Gap between bands 1 and 2 in the continuum model of graphene twisted by 1.5°, with a sublattice mass

Write wave vectors in the basis of two unit moiré reciprocal vectors, the second 60° anticlockwise of the first, so that G has integer entries and K = (1/3, 1/3). In one valley and in meV, layer 1 has 450 σ·p + 15 σz with p = k + G + K, and layer 2 has 450 σ·p with p = k + G − K. Tunnelling from 2 to 1 is T = Σ (80 + 110 σ·n) exp(iq·r), over q = (−1/3, −1/3), (2/3, −1/3), (−1/3, 2/3), where n is q's direction turned anticlockwise by 90°. Number the bands in order as …, −1, 1, …, continuing from the bare cones. Bound Δ = min E₂(k) − max E₁(k).

Bounds, including those on ‖W‖ and |k| below, are rounded outwards (lower ones down, upper ones up). Percentages and bounds on Δ come from the printed numbers.

T is 80 times one sum of three phases on its diagonal, and 110 times two others off it, and the three sums' squared sizes add up to 9. So W, which is all of H but the kinetic term, has ‖W‖ ≤ 3√(80² + 110²) + 15 ≤ 424.

H has no lowest level, so a truncated matrix A gives no bound by itself. In the window |E| < 210, and for |k| ≤ 0.578, an omitted wave keeps a margin d = 450(|G ± K| − 0.578) − 424 − 210. If every d is positive, the omitted block of H − E has an inverse between ±1/d, even while W is being switched on. So by the Schur complement, with N states kept, bands 1 and 2 lie between levels N/2 + 1 and N/2 + 2 of A − R and the same levels of A + R, where R = Σ W|p⟩⟨p|W/d over the omitted states. A bound counts only if it falls inside the window. Where a coarse search puts the edges:

states | least d | E₁ at Γ, in A | certified | E₂ at (0, 1/12), in A | certified
24 | 450(√(7/3) − 0.578) − 634 ≈ −207 | 57.92 | no bound | 96.01 | no bound
48 | 450(√(13/3) − 0.578) − 634 ≈ 43 | 56.95 | [36, 65] | 94.85 | [73, 102]
108 | 450(√(25/3) − 0.578) − 634 ≈ 405 | 56.937 | [56.935, 56.939] | 94.801 | [94.799, 94.803]

In A, E₁ is too high with 24 or 48 states, and E₂ is too high with 24 or 48 states. Threefold rotations leave 1/3 of the zone, a polygon with corners Γ = (0, 0), M′ = (1/2, −1/2), M = (0, 1/2), K′ = (2/3, −1/3) and K = (1/3, 1/3).

k | bare cones | E₁ | E₂
Γ | 260, 260 | [56.9, 57.0] | [101.6, 101.7]
M′ | 130, 130 | [20.8, 20.9] | [169.0, 169.1]
K | 0, 260 | [2.0, 2.1] | [182.2, 182.4]
K′ | 0, 260 | [6.5, 6.6] | [182.0, 182.2]

A is affine in k. On a triangle, the top Ritz value of A + R in the centre's states up to band 1 is convex, and so greatest at a corner. Six triangles give E₁ ≤ 82.5:

corners | top Ritz value there
Γ, M, (1/6, 1/6) | 78.2, 43.5, 31.2
Γ, (1/3, −1/6), K | 82.5, 36.8, 40.9
Γ, M′, (1/3, −1/6) | 78.1, 43.4, 31.8
(1/6, 1/6), M, K | 32.0, 36.9, 9.6
(1/3, −1/6), M′, K′ | 32.5, 37.0, 14.3
(1/3, −1/6), K′, K | 31.8, 31.8, 53.4

For E₂, add to A − R a large multiple of the projector on the centre's states up to band 1. By its rank, the least eigenvalue is still at most the level that bounds E₂. That is concave, and so least at a corner. Six triangles give E₂ ≥ 56.8:

corners | least eigenvalue there
Γ, M, (1/6, 1/6) | 56.9, 135.3, 122.3
Γ, (1/3, −1/6), K | 63.0, 113.4, 144.3
Γ, M′, (1/3, −1/6) | 56.8, 135.3, 122.0
(1/6, 1/6), M, K | 119.3, 150.5, 176.2
(1/3, −1/6), M′, K′ | 119.1, 150.4, 176.0
(1/3, −1/6), K′, K | 124.6, 155.3, 131.9

Conversely, E₁ ≥ 56.935 at Γ and E₂ ≤ 94.080 at about (0.117, −0.117), found by the bisection below, so Δ ≤ 37.145. The slack is the distance to that, as a share of its size. Now bisect the worst cell repeatedly, each half keeping its parent's bound if that is better.

triangles | max E₁ ≤ | min E₂ ≥ | Δ ≥ | slack | time
6 + 6 | 82.5 | 56.8 | −25.7 | 169% | 0.2 s
24 + 24 | 58.8 | 91.7 | 32.9 | 11% | 1.1 s
100 + 100 | 56.939 | 94.066 | 37.127 | 0.048% | 4.7 s

So 37.127 ≤ Δ ≤ 37.145 meV. Discarding the cells whose bounds rule them out puts the maximum within 0.0046 of Γ and the minimum within 0.031 of (0.117, −0.117), up to symmetry, so the gap is indirect.